Raising a lower bound with batches of operators: 7 electrons in 5 orbitals of CH₃S···H···H with H1 1.73 Å from S and 0.89 Å from H7

The reacting complex CH₃S···H···H, with H1 1.73 Å from S and 0.89 Å from H7, in a straight line. Its heavy atoms lie in the xy plane. We keep 7 electrons in 5 localized ROHF/cc-pVDZ orbitals of the doublet, and freeze the other 20. Filled in the mean field: 1 = σ(H1–H7), 2 = s(S), 3 = pz(S). Half filled: 4 = p(S) − s(H7). Empty: 5 = σ*(H1–H7).

Let a_p and b_p remove an up and a down electron from orbital p, and E_pq = a_p†a_q + b_p†b_q. Then H = Σ h_pq E_pq + ½ Σ (pq|rs) (E_pq E_rs − δ_qr E_ps) is defined by these rounded integrals, with h_pq = h_qp and (pq|rs) = (qp|rs) = (rs|pq). Any others are set to zero. That can drop small repulsion integrals, apart from their mean field, which we add to h. With that and the rounding, this H is only a model of the active space. Energies are in millihartree.
h11 = −2491, h22 = −3056, h33 = −2552, h44 = −2492, h55 = −1837, h12 = −138, h14 = −235, h15 = −208, h24 = −98, h25 = 111, h45 = 159
(11|11) = 576, (11|22) = 266, (11|33) = 251, (11|44) = 326, (11|55) = 566, (22|22) = 553, (22|33) = 464, (22|44) = 428, (22|55) = 283, (33|33) = 469, (33|44) = 385, (33|55) = 264, (44|44) = 412, (44|55) = 336, (55|55) = 593
(12|12) = 12, (13|13) = 4, (14|14) = 65, (15|15) = 139, (23|23) = 93, (24|24) = 83, (25|25) = 16, (34|34) = 22, (35|35) = 5, (45|45) = 57
(11|12) = 5, (11|14) = −68, (11|15) = 59, (11|24) = 64, (11|25) = 9, (11|45) = 67, (22|12) = 13, (22|14) = 77, (22|15) = 24, (22|24) = −13, (22|25) = −38, (22|45) = −76, (33|12) = 13, (33|14) = 66, (33|15) = 24, (33|24) = −3, (33|25) = −32, (33|45) = −65, (44|12) = 12, (44|14) = 47, (44|15) = 16, (44|24) = 5, (44|25) = −16, (44|45) = −42, (55|12) = 7, (55|14) = −59, (55|15) = 60, (55|24) = 61, (55|25) = 9, (55|45) = 68
(12|14) = 16, (12|15) = 18, (12|24) = 24, (12|25) = −9, (12|45) = −8, (13|23) = 4, (13|34) = 8, (13|35) = −2, (14|15) = 37, (14|24) = −2, (14|25) = −16, (14|45) = −52, (15|24) = 14, (15|25) = −6, (15|45) = −30, (23|34) = 2, (23|35) = −13, (24|25) = −21, (24|45) = 15, (25|45) = 16, (34|35) = −8

E₀ is the lowest energy of this finite-basis H for N↑ = 4 up and N↓ = 3 down electrons. Write u_p = a_p†a_p and d_p = b_p†b_p for the occupations. ⟨H⟩ is linear in the moments, the expectation values of normal-ordered products, which make up the reduced density matrices (RDMs). As H is real, we can take the state to be real, so that a product and its adjoint have the same moment. Minimizing ⟨H⟩ over all values of the moments that meet a chosen set of necessary conditions is a semidefinite program, and gives a lower bound (the variational 2-RDM method, or bootstrap).

The N-representability conditions that we impose are:
- Sum rules: ⟨(N↑ − 4)X⟩ = ⟨(N↓ − 3)X⟩ = 0, where X is 1, a_p†a_q or b_p†b_q.
- Box bounds: a product of occupations has a moment between 0 and 1, and any other moment is within ±0.5.
- ⟨A†A⟩ ≥ 0 for each single operator A that is a product of one or two creators or annihilators.
- The square O†O has ⟨O†O⟩ ≥ 0 for every real combination O of the operators in a chosen basis, so that their moment matrix ⟨A†B⟩ is positive semidefinite. It has a block for each way of changing N↑ and N↓: a†a (with b†b and 1), a†b, b†a, aa, ba, bb, a†a†, a†b†, b†b†, a, b, a† and b†. Complete blocks give the P (pair), Q (hole pair) and G (particle–hole) conditions.

This H is small enough to diagonalize, so we do that first. To make a trial state, we take the main kets of the exact lowest state, and optimize and round their amplitudes. This trial state, which we don't normalize, gives an upper bound. In its kets, pq creates the singlet pair a_p†b_q† + a_q†b_p†, pp creates a_p†b_p†, and a lone p creates a_p†.
ψ = 500|11 22 33 4⟩ − 50|22 33 55 4⟩ − 42|22 33 45 1⟩ − 20|15 22 33 4⟩ + 18|22 33 44 5⟩ − 16|22 33 44 1⟩ − 12|22 33 55 1⟩ − 9|25 33 44 1⟩ + 7|11 22 33 5⟩ − 5|11 24 33 5⟩ − 5|11 33 44 5⟩ − 4|11 22 44 5⟩ + 4|11 33 45 2⟩ − 4|11 33 55 4⟩ − 4|12 33 55 4⟩ + 3|11 33 55 2⟩ + 3|15 33 44 2⟩
Its energy is U ≈ −11302.550, and its correlation energy, counted from its first ket, is 25. The orbitals hold 1.97, 2.00, 2.00, 1.00 and 0.03 electrons. By the gap we mean U minus the lower bound, and by a gain or loss a rise or fall of the lower bound. We also solve with complete blocks beforehand, and use that bound and E₀ to judge our progress and decide when to stop.

We start from 45 operators, and add 39 by a quick search that, after each solve, takes the candidate with the highest estimated gain per operator. That gives this basis:
Complete blocks: aa, ba, bb
Block a†b: a1†b1, a1†b4, a1†b5, a2†b3, a3†b2, a3†b3, a4†b1
Block a†a†: all but a1†a3†, a2†a3†, a3†a4† and a3†a5†
Block a†b†: all but a5†b3†
Block b†b†: b2†b3†, b3†b4†
The bound is then −11317.89.

For a large molecule, one solve for each operator is too slow, so here we add batches of up to 5. A candidate is an operator or small group that would give its block a negative eigenvalue at the minimizer, and its square is that of the lowest eigenvector. In each round we shortlist up to 80 candidates, by cheap estimates that use ψ. Choices are made before rounding, and ties or very near ties are broken arbitrarily. Gains, losses and computed bounds follow from the rounded gaps, so a very small gain or loss shows as zero. Moments, matrix entries, weights and other diagnostics are each rounded from unrounded values, so they can disagree in the last digits, or show as zero when small. Numbers are computed in floating point unless they are called proved. Proved bounds are rounded outwards, and the windows between them come from the printed numbers, as do percentages. By the minimizer we mean the optimal moments, taken near their analytic centre if they aren't unique.

If a square averages to −v at the minimizer, forcing it up to zero should raise the bound by about kv²/2, where k is its stiffness. A new operator often gains more than that, since it allows other squares too. One extra solve gives the stiffness of every square: 1/k = gᵀ(∇²Φ)⁻¹g, where g is the gradient of that average with respect to the independent moments, and Φ = −μ Σ log det is the interior-point solver's barrier, summed over the blocks and scalar inequalities, at the central path's point with μ = gap/200.

Candidates can overlap, if they push the minimizer the same way. With C_ij = g_iᵀ(∇²Φ)⁻¹g_j, the overlap of two is C_ij/√(C_ii C_jj), and a batch's joint estimate is the maximum of w·v − wᵀCw/2 over weights w ≥ 0. We fill batches in several ways: by violation per operator, by estimate per operator, by whatever adds most to the joint estimate per operator, and by estimate within each of the two most promising blocks, if that gives a full batch that is new. We then solve again for each batch and keep the best. The gains of single candidates and pairs are shown only for comparison, and the pairs are mostly those with the lowest and highest overlaps.

The dual solution is a certificate: it writes ⟨H⟩ as the bound plus nonnegative terms, such as weighted squares. A term's slack is its value in ψ, so the slacks add up to the gap and show where the bound, or ψ, falls short. In a tight certificate, an operator's square can therefore have a large weight only if the operator nearly annihilates ψ. A certificate's split into squares isn't unique, so squares that we quote in different places can come from different splits.

Round 1. The gap is 15.34.
Terms with most slack, taking at most one from each block: the square of b3a5 − 0.16 b2a3 − 0.1 b4a3 + 0.06 b5a3 + … with weight 80 has 3.7; the square of b5b4 − 0.27 b5b1 + 0.18 b5b2 − 0.17 b4b1 + … with weight 195 has 3.0; the square of a1†b1† + 0.32 a2†b2† + 0.28 a4†b4† + 0.23 a5†b2† + … with weight 410 has 1.2.
The candidates in any of the batches:
add | lowest eigenvector of the enlarged matrix | eigenvalue −v | eigenvector's square in ψ | k | kv²/2 | gain
b2†b4, b2†b5 | 0.7 b2†b5 + 0.7 b2†b4 | −0.027 | 0.0009 | 1800 | 0.66 | 1.37
a5†b2 | a3†b3 − 0.2 a1†b4 + 0.2 a5†b2 + 0.1 a1†b5 + … | −0.028 | 0.027 | 3900 | 1.5 | 2.72
a5†b4 | 0.9 a3†b3 − 0.2 a1†b1 − 0.2 a1†b4 + 0.2 a5†b4 + … | −0.0020 | 0.00004 | 5900 | 0.01 | 0.11
a5†b3† | 0.8 a3†b2† − 0.6 a5†b3† + 0.1 a3†b1† + 0.09 a4†b3† + … | −0.13 | <0.001 | 330 | 2.8 | 4.50
b1†b2†, b2†b4† | 0.7 b2†b4† + 0.7 b1†b2† | −0.17 | <0.001 | 170 | 2.5 | 1.42
b1†b3† | 0.7 b3†b4† − 0.7 b1†b3† − 0.2 b2†b3† | −0.17 | 0 | 170 | 2.5 | 1.62
b1†b4†, b2†b5† | 0.7 b1†b4† − 0.7 b2†b5† | −0.031 | 0.0067 | 730 | 0.35 | 0.64
Some pairs of them:
one | other | overlap | gain from both
b2†b4, b2†b5 | a5†b3† | −0.51 | 5.89
a5†b2 | a5†b3† | 0.72 | 4.51
a5†b3† | b1†b4†, b2†b5† | −0.32 | 5.10
b1†b2†, b2†b4† | b1†b3† | 0.88 | 1.66
The batches:
filled by | candidates | sum of estimates | joint estimate | gain
most violated | b1†b3†; a5†b3†; b1†b2†, b2†b4†; a5†b2 | 9.3 | 4.7 | 6.09
highest estimates | a5†b3†; b1†b3†; a5†b2; b1†b2†, b2†b4† | 9.3 | 4.7 | 6.09
best joint estimate | a5†b3†; b2†b4, b2†b5; b1†b3†; a5†b4 | 5.97 | 8.3 | 6.53
block b†b† only | b1†b3†; b1†b2†, b2†b4†; b1†b4†, b2†b5† | 5.35 | 3.5 | 3.37
We keep b2†b4, b2†b5, a5†b4, a5†b3† and b1†b3†. Since b2†b4 puts an electron into the nearly full s(S), it nearly annihilates ψ, and its square averages to only 0.0010 there. The new certificate has b2†b4 in the square of b2†b4 + b2†b5, with weight 33, and its cross terms with b2†b4 supply −66 of the coefficient −110 of ⟨d2b4†b5⟩ in ⟨H⟩.

Round 2. The gap is 8.81.
Slack in each block or other part of the certificate, leaving out any that rounds to zero: single operators 0.9, a†a 0.1, a†b 0.1, ba 1.0, bb 4.3, a†b† 2.4.
Terms with most slack: the square of b5b4 − 0.22 b5b1 − 0.15 b4b1 − 0.13 b2b1 + … with weight 222 has 2.6; the square of a1†b1† + 0.85 a2†b2† − 0.8 a1†b2† + 0.32 a3†b3† + … with weight 161 has 1.2; the square of b1†b4† with weight 58 has 0.7.
The off-diagonal moments that lower the minimizer's energy most, relative to ψ, are ⟨b1†b2†b5b4⟩ = 0.14 (0.02 in ψ; coefficient −60 in ⟨H⟩, counting every term with this moment), ⟨a1†b1†b5a5⟩ = −0.121 (−0.098 in ψ; coefficient 278 in ⟨H⟩) and ⟨b2†b4⟩ = 0.022 (−0.001 in ψ; coefficient −196 in ⟨H⟩).
The candidates in any of the batches:
add | eigenvector | −v | in ψ | k | kv²/2 | gain
a1†a5, b5†b1 | 0.8 b2†b4 + 0.5 a1†a5 + 0.2 b5†b1 + 0.2 b2†b5 | −0.025 | 0.011 | 9400 | 2.9 | 3.61
a5†a4 | 0.7 b2†b4 + 0.7 b2†b5 + 0.03 a5†a4 | −0.0012 | 0.00091 | 130000 | 0.09 | 0.07
b2†b1 | 0.7 b2†b1 − 0.6 b2†b5 − 0.2 b2†b4 | −0.012 | 0.0008 | 570 | 0.04 | 0.05
b4†b1 | 0.9 b2†b5 + 0.3 b2†b4 − 0.1 b4†b1 | −0.014 | 0.012 | 19000 | 1.9 | 1.94
d4 | 0.7 b2†b5 + 0.7 b2†b4 − 0.1 d4 | −0.00047 | 0.00086 | 84000 | 0.01 | 0.02
b4†b5 | 0.7 b4†b5 − 0.6 b2†b5 − 0.4 b2†b4 | −0.0033 | 0.0061 | 9000 | 0.05 | 0.10
b5†b1 | 0.9 b2†b4 + 0.3 b2†b5 + 0.1 b5†b1 | −0.014 | 0.012 | 19000 | 1.9 | 1.89
a4†b2 | 0.7 a1†b1 + 0.5 a4†b1 − 0.5 a4†b2 − 0.08 a1†b5 + … | −0.0025 | 0.0010 | 120000 | 0.38 | 0.78
b1†b2†, b4†b5† | b1†b2† − 0.1 b4†b5† | −0.012 | 0.013 | 15000 | 1.1 | 1.66
b1†b4†, b1†b5† | 0.8 b1†b4† + 0.6 b1†b5† | −0.010 | 0.0045 | 9000 | 0.45 | 1.03
b3†b5† | 0.7 b1†b3† + 0.6 b3†b5† + 0.4 b3†b4† − 0.1 b2†b3† | −0.0060 | 0.00002 | 500 | 0.01 | 0.06
Some pairs of them:
one | other | overlap | gain from both
b2†b1 | b4†b5 | −0.60 | 1.03
b4†b1 | b5†b1 | 0.95 | 2.00
b4†b1 | b1†b2†, b4†b5† | 0.91 | 1.94
d4 | a4†b2 | −0.02 | 0.81
The batches:
filled by | candidates | sum of estimates | joint estimate | gain
most violated | b4†b1; b5†b1; b2†b1; b1†b2†, b4†b5† | 4.94 | 2.1 | 2.40
highest estimates | b4†b1; b5†b1; b1†b2†, b4†b5†; a4†b2 | 5.28 | 2.4 | 2.96
best joint estimate | b4†b1; a1†a5, b5†b1; a4†b2; d4 | 5.19 | 3.3 | 4.15
block b†b† only | b1†b2†, b4†b5†; b1†b4†, b1†b5†; b3†b5† | 1.56 | 2.2 | 3.43
block a†a only | b4†b1; b5†b1; a5†a4; b4†b5; b2†b1 | 3.98 | 2.1 | 3.06
We keep a1†a5, b4†b1, d4, b5†b1 and a4†b2. To see why a1†a5 and b5†b1 go together, note that a1†a5|22 33 55 4⟩ = b5†b1|11 22 33 4⟩. These kets have amplitudes −50 and 500 in ψ, so they cancel in a1†a5 + 0.1 b5†b1. Its square averages to 0.0029 in ψ, against 0.013 for a1†a5 alone. The new certificate has b5†b1 in the square of b2†b4 + 0.71 a1†a5 + 0.25 b2†b5 + 0.14 b5†b1 + …, with weight 153, and its cross terms with b5†b1 supply −43 of the coefficient −60 of ⟨b1†b2†b5b4⟩ in ⟨H⟩.

Round 3. The gap is 4.66.
Terms with most slack: the square of b5b3 − 0.54 b4b3 + 0.07 b3b1 + … with weight 92 has 0.9; the square of b5a5 + 0.28 b5a4 + 0.23 b4a5 + 0.12 b1a1 + … with weight 417 has 0.6; the square of a2†b2† − 0.73 a1†b5† + 0.67 a1†b1† − 0.64 a5†b1† + … with weight 136 has 0.6.
The candidates in any of the batches:
add | eigenvector | −v | in ψ | k | kv²/2 | gain
d1 | 0.7 a1†a5 + 0.7 b2†b4 + 0.2 b2†b5 + 0.05 d1 + … | −0.0024 | 0.0020 | 52000 | 0.15 | 0.41
b1†b5 | 0.8 b2†b4 + 0.6 b1†b5 + 0.2 a1†a5 + 0.09 d4 + … | −0.012 | 0.0056 | 3700 | 0.27 | 0.62
b2†b1 | 0.7 b2†b1 − 0.7 b2†b5 + 0.03 b4†b1 − 0.03 b2†b4 + … | −0.035 | 0.0006 | 460 | 0.28 | 0.24
d2 | 0.7 a1†a5 + 0.6 b2†b4 + 0.2 b2†b5 + 0.05 d2 + … | −0.0024 | 0.0021 | 41000 | 0.12 | 0.39
b4†b5 | 0.8 b2†b5 + 0.6 b4†b5 − 0.2 d4 − 0.1 a1†a5 + … | −0.0047 | 0.0044 | 14000 | 0.15 | 0.27
a1†b2 | 0.7 a1†b1 − 0.4 a1†b5 − 0.4 a1†b2 − 0.3 a4†b2 + … | −0.0017 | 0.00058 | 110000 | 0.16 | 0.35
b1†b2†, b2†b5† | 0.7 b2†b5† − 0.7 b1†b2† | −0.034 | 0.0005 | 460 | 0.27 | 0.23
b1†b4†, b1†b5† | 0.7 b1†b4† + 0.7 b1†b5† | −0.0039 | 0.0040 | 14000 | 0.11 | 0.15
b1†b4†, b2†b5† | 0.8 b2†b5† − 0.6 b1†b4† | −0.014 | 0.0053 | 3400 | 0.33 | 0.56
b3†b5† | 0.8 b1†b3† + 0.6 b3†b5† − 0.09 b2†b3† + … | −0.029 | <0.0001 | 530 | 0.22 | 0.23
Some pairs of them:
one | other | overlap | gain from both
b1†b5 | b1†b4†, b1†b5† | −0.31 | 0.70
b1†b5 | b1†b4†, b2†b5† | 0.98 | 0.62
b2†b1 | b1†b2†, b2†b5† | 1.00 | 0.25
d2 | b4†b5 | −0.09 | 0.62
The batches:
filled by | candidates | sum of estimates | joint estimate | gain
most violated | b2†b1; b3†b5†; b1†b2†, b2†b5†; b1†b5 | 1.04 | 0.64 | 1.08
highest estimates | b2†b1; b1†b5; b3†b5†; b1†b4†, b2†b5† | 1.10 | 0.79 | 1.08
best joint estimate | b2†b1; b1†b5; a1†b2; b1†b4†, b1†b5† | 0.82 | 1.2 | 1.65
block a†a only | b2†b1; b1†b5; b4†b5; d1; d2 | 0.97 | 0.84 | 1.48
We keep b1†b5, b2†b1, a1†b2, b1†b4† and b1†b5†. Since b1†b5 takes an electron from the nearly empty σ*(H1–H7), it nearly annihilates ψ, and its square averages to only 0.013 there. The new certificate has b1†b5 in the square of b2†b4 + 0.67 a1†a5 − 0.2 b2†b1 + 0.13 b1†b5 + …, with weight 172, and its cross terms with b1†b5 supply all of the coefficient −44 of ⟨b1†b4†b5b2⟩ in ⟨H⟩.

Round 4. The gap is 3.01.
The candidates in any of the batches:
add | eigenvector | −v | in ψ | k | kv²/2 | gain
u1 | 0.7 b2†b4 + 0.7 a1†a5 + 0.3 b2†b5 + 0.04 u1 + … | −0.0014 | 0.0013 | 78000 | 0.08 | 0.19
a2†a5 | 0.7 a2†a5 + 0.7 b2†b5 + 0.2 a1†a5 + 0.2 b2†b4 + … | −0.0014 | 0.0011 | 120000 | 0.12 | 0.13
a5†a1 | 0.6 b1†b5 + 0.6 b2†b4 − 0.4 b2†b5 + 0.09 a5†a1 + … | −0.0036 | 0.0018 | 29000 | 0.19 | 0.30
a5†a1, b4†b2 | 0.7 b1†b5 + 0.4 b2†b4 + 0.4 a1†a5 − 0.3 b2†b5 + … | −0.0059 | 0.0024 | 25000 | 0.44 | 0.80
a5†a2 | 0.7 b2†b5 − 0.7 b2†b4 − 0.3 a1†a5 + 0.023 a5†a2 + … | −0.00051 | 0.0013 | 330000 | 0.04 | 0.07
d1 | 0.6 a1†a5 + 0.6 b2†b4 + 0.4 b2†b5 + 0.05 d1 + … | −0.0015 | 0.0014 | 88000 | 0.10 | 0.18
a2†b1 | 0.8 a2†b1 + 0.5 a4†b1 + 0.2 a1†b5 + 0.2 a1†b2 + … | −0.0012 | 0.00008 | 140000 | 0.10 | 0.22
a2†b2 | 0.8 a2†b2 − 0.5 a4†b1 − 0.4 a1†b1 + 0.08 a1†b4 + … | −0.00032 | 0.00010 | 1400000 | 0.07 | 0.11
a2†b4 | 0.6 a2†b4 + 0.6 a1†b1 − 0.4 a1†b5 − 0.3 a4†b1 + … | −0.00057 | 0.00016 | 77000 | 0.01 | 0.02
a5†b1 | 0.8 a1†b5 − 0.4 a1†b4 + 0.3 a1†b1 − 0.09 a5†b1 + … | −0.0018 | 0.00030 | 56000 | 0.09 | 0.15
a5†b5 | 0.9 a5†b5 − 0.3 a1†b5 + 0.2 a4†b2 − 0.2 a1†b1 + … | −0.0034 | 0.00015 | 54000 | 0.31 | 0.59
b1†b2† | 0.7 b1†b2† + 0.6 b1†b5† + 0.3 b1†b4† | −0.0030 | 0.0023 | 940 | <0.01 | 0.01
b3†b5† | 0.7 b2†b3† + 0.6 b1†b3† + 0.4 b3†b5† − 0.2 b3†b4† | −0.0017 | 0.00001 | 1700 | <0.01 | 0.04
Some pairs of them:
one | other | overlap | gain from both
u1 | d1 | 0.91 | 0.21
a5†a1, b4†b2 | a5†a2 | −0.24 | 0.87
a2†b1 | a2†b4 | 0.33 | 0.22
b1†b2† | b3†b5† | 0.89 | 0.04
The batches:
filled by | candidates | sum of estimates | joint estimate | gain
most violated | a5†a1; a5†b5; b1†b2†; a5†b1; b3†b5† | 0.59 | 0.55 | 0.90
highest estimates | a5†b5; a5†a1, b4†b2; a2†a5; a2†b1 | 0.97 | 0.82 | 1.47
best joint estimate | a5†b5; a5†a1, b4†b2; d1; a5†a2 | 0.89 | 1.1 | 1.44
block a†a only | a5†a1, b4†b2; a2†a5; d1; u1 | 0.74 | 0.64 | 1.35
block a†b only | a5†b5; a2†b1; a5†b1; a2†b2; a2†b4 | 0.58 | 0.48 | 0.88
We keep a2†a5, a5†a1, b4†b2, a2†b1 and a5†b5.

Round 5. The gap is 1.537.
Slack by part: single operators 0.04, a†a 0.38, a†b 0.09, ba 0.33, bb 0.07, a†b† 0.30, b†b† 0.33.
The candidates in any of the batches:
add | eigenvector | −v | in ψ | k | kv²/2 | gain
u1 | 0.6 b2†b4 − 0.6 b1†b5 + 0.5 a1†a5 + 0.06 u1 + … | −0.0018 | 0.0011 | 55000 | 0.089 | 0.190
a4†a5 | 0.7 b2†b5 + 0.7 a4†a5 + 0.1 a1†a5 + 0.1 b2†b4 + … | −0.0019 | 0.00040 | 99000 | 0.18 | 0.359
a5†a2 | 0.7 b2†b5 − 0.5 a1†a5 − 0.4 b2†b4 + 0.015 a5†a2 + … | −0.00022 | 0.00034 | 1200000 | 0.029 | 0.042
a5†a4 | 0.7 b2†b4 − 0.5 b1†b5 + 0.5 b2†b5 + 0.03 a5†a4 + … | −0.00089 | 0.00075 | 300000 | 0.12 | 0.127
d1 | 0.6 b2†b4 − 0.6 b1†b5 + 0.5 a1†a5 + 0.05 d1 + … | −0.0017 | 0.0011 | 67000 | 0.10 | 0.186
b1†b4 | 0.8 b1†b5 − 0.4 b1†b4 − 0.4 b2†b4 + 0.1 d4 + … | −0.0025 | 0.00087 | 47000 | 0.15 | 0.273
d3 | 0.6 b1†b5 − 0.6 b2†b4 − 0.5 a1†a5 − 0.06 d3 + … | −0.0019 | 0.0012 | 44000 | 0.079 | 0.177
b5†b2 | 0.7 a2†a5 − 0.5 b1†b5 − 0.4 a1†a5 + 0.015 b5†b2 + … | −0.00020 | 0.00032 | 2900000 | 0.058 | 0.077
a4†b5 | 0.7 a4†b5 − 0.5 a5†b5 + 0.4 a1†b5 − 0.1 a5†b4 + … | −0.0018 | 0.00014 | 58000 | 0.094 | 0.176
b1†b2† | 0.7 b1†b5† + 0.7 b1†b4† − 0.05 b1†b2† | −0.0000030 | 0.0038 | 480000 | <0.001 | 0.000
b2†b4† | 0.7 b2†b4† + 0.5 b1†b4† + 0.5 b1†b5† | −0.0014 | 0.0018 | 29000 | 0.028 | 0.075
b2†b5† | 0.7 b2†b5† + 0.5 b1†b5† + 0.5 b1†b4† | −0.0025 | 0.0012 | 100000 | 0.31 | 0.381
b3†b5† | 0.7 b1†b3† − 0.6 b2†b3† + 0.3 b3†b5† − 0.2 b3†b4† | −0.0012 | 0.00001 | 12000 | 0.009 | 0.035
b4†b5† | 0.7 b1†b5† + 0.7 b1†b4† − 0.007 b4†b5† | −0.000033 | 0.0037 | 1100000 | 0.001 | 0.003
Some pairs of them:
one | other | overlap | gain from both
u1 | d1 | 0.98 | 0.195
u1 | d3 | 0.99 | 0.196
b1†b4 | a4†b5 | −0.26 | 0.509
b1†b4 | b2†b5† | 0.47 | 0.521
The batches:
filled by | candidates | sum of estimates | joint estimate | gain
most violated | b1†b4; b2†b5†; a4†a5; d3; u1 | 0.808 | 0.47 | 0.772
highest estimates | b2†b5†; a4†a5; b1†b4; a5†a4; a4†b5 | 0.854 | 0.59 | 0.915
best joint estimate | b2†b5†; a4†b5; b5†b2; b1†b4; a5†a2 | 0.641 | 0.64 | 0.849
block a†a only | a4†a5; b1†b4; a5†a4; d1; u1 | 0.639 | 0.41 | 0.791
block b†b† only | b2†b5†; b2†b4†; b3†b5†; b4†b5†; b1†b2† | 0.348 | 0.36 | 0.470
We keep a4†a5, a5†a4, b1†b4, a4†b5 and b2†b5†.

Round 6. The gap is 0.622.
The candidates in any of the batches:
add | eigenvector | −v | in ψ | k | kv²/2 | gain
u1, d1 | 0.6 b2†b4 − 0.4 u1 + 0.4 d1 + 0.3 b1†b5 + … | −0.0021 | 0.00047 | 19000 | 0.042 | 0.144
a5†a2 | 0.8 b2†b5 − 0.4 b2†b4 − 0.3 a1†a5 + 0.017 a5†a2 + … | −0.00027 | 0.00022 | 1200000 | 0.044 | 0.043
d1 | 0.6 b1†b5 − 0.5 b2†b5 − 0.3 a2†a5 − 0.05 d1 + … | −0.00046 | 0.00034 | 110000 | 0.012 | 0.035
b4†b5 | 0.6 b2†b5 + 0.5 b4†b5 + 0.5 a4†a5 − 0.2 d4 + … | −0.0033 | 0.0020 | 17000 | 0.093 | 0.138
b5†b2 | 0.6 b2†b5 + 0.5 a2†a5 + 0.4 a4†a5 + 0.017 b5†b2 + … | −0.00017 | 0.00027 | 1200000 | 0.017 | 0.024
d5 | 0.8 b2†b4 + 0.4 b2†b1 − 0.3 d5 − 0.2 b2†b5 + … | −0.00083 | 0.0012 | 44000 | 0.015 | 0.030
a2†b4 | 0.6 a2†b4 − 0.6 a5†b5 + 0.3 a1†b5 + 0.2 a5†b4 + … | −0.00054 | 0.000036 | 26000 | 0.004 | 0.029
a2†b5 | 0.8 a2†b5 − 0.4 a4†b1 − 0.4 a5†b5 + 0.2 a1†b5 + … | −0.00044 | 0.000034 | 110000 | 0.011 | 0.027
a4†b4 | 0.6 a5†b5 − 0.5 a4†b4 − 0.4 a1†b1 − 0.3 a1†b5 + … | −0.0011 | 0.00021 | 83000 | 0.050 | 0.108
a4†b4, a5†b1 | 0.7 a4†b4 − 0.6 a5†b5 − 0.3 a1†b5 − 0.1 a4†b2 + … | −0.0026 | 0.00040 | 24000 | 0.081 | 0.214
a5†b1 | 0.6 a2†b1 + 0.6 a1†b5 + 0.4 a5†b5 − 0.07 a5†b1 + … | −0.00022 | 0.000080 | 420000 | 0.010 | 0.035
a5†b2 | 0.7 a5†b5 − 0.5 a4†b1 − 0.3 a2†b1 + 0.011 a5†b2 + … | −0.000076 | 0.000021 | 1200000 | 0.003 | 0.015
b1†b2† | 0.7 b1†b2† + 0.5 b1†b4† + 0.5 b1†b5† + 0.2 b2†b5† | −0.0012 | 0.0023 | 5800 | 0.004 | 0.012
Some pairs of them:
one | other | overlap | gain from both
u1, d1 | b4†b5 | 0.68 | 0.215
d1 | d5 | −0.29 | 0.083
b4†b5 | d5 | 0.77 | 0.149
a2†b4 | a5†b2 | 0.09 | 0.037
The batches:
filled by | candidates | sum of estimates | joint estimate | gain
most violated | b4†b5; a4†b4, a5†b1; b1†b2†; d5 | 0.193 | 0.13 | 0.275
highest estimates | b4†b5; a4†b4; a5†a2; u1, d1 | 0.229 | 0.15 | 0.320
best joint estimate | b4†b5; a5†a2; d1; a5†b2; a4†b4 | 0.202 | 0.19 | 0.301
block a†a only | b4†b5; a5†a2; u1, d1; b5†b2 | 0.196 | 0.13 | 0.330
block a†b only | a4†b4; a5†b1; a2†b5; a2†b4; a5†b2 | 0.078 | 0.088 | 0.370
We keep a2†b4, a2†b5, a4†b4, a5†b1 and a5†b2.

With 30 operators added, the bound is −11302.802 and the gap is 0.252. We stop here, because little is left to gain in this way.

To judge what completing one block would gain, we can add up kv²/2 over the negative eigenvectors that it would have at the last minimizer:
block | lowest eigenvalue | Σ kv²/2 | gain
a†a | −0.0038 | 0.15 | 0.199
a†b | −0.000041 | 0.006 | 0.010
b†a | 0 | 0 | 0.000
a†a† | 0 | 0 | 0.000
b†b† | −0.0012 | 0.010 | 0.042
Completing every block, which gives all of P, Q and G, would leave a gap of 0.043. Adding the T1 and T2 conditions as well, ⟨O†O + OO†⟩ ≥ 0 for every cubic O, would leave 0.039.

The sum-of-squares certificate for the conditions that we chose, rounded to rational numbers and verified in exact arithmetic, proves E₀ ≥ −11302.803. These are some of its main squares:
weight | operator | slack
695 | a1†b1† + 0.28 a4†b5† − 0.21 a1†b4† + 0.16 a4†b4† + … | 0.003
550 | a2†b1† + 0.34 a2†b4† + 0.26 a1†b4† + 0.25 a4†b1† + … | 0.004
402 | a2†b2† + 0.49 a4†b1† − 0.21 a2†b4† + 0.15 a4†b4† + … | 0.004
310 | a5†b1† + 0.93 a2†b5† − 0.46 a4†b5† + 0.37 a4†b1† + … | 0.022
239 | a1†b5 + 0.69 a4†b1 − 0.38 a4†b4 − 0.25 a5†b5 + … | 0.002
184 | a1†a5 + 0.98 b1†b5 + 0.37 b2†b4 + 0.35 a4†a5 + … | 0.037

With the trial state, we have proved −11302.803 ≤ E₀ ≤ −11302.550, a window of 0.253, or 1.0% of ψ's correlation energy. Our earlier diagonalization gave E₀ ≈ −11302.589, so the lower bound is off by 0.214 and the upper by 0.039.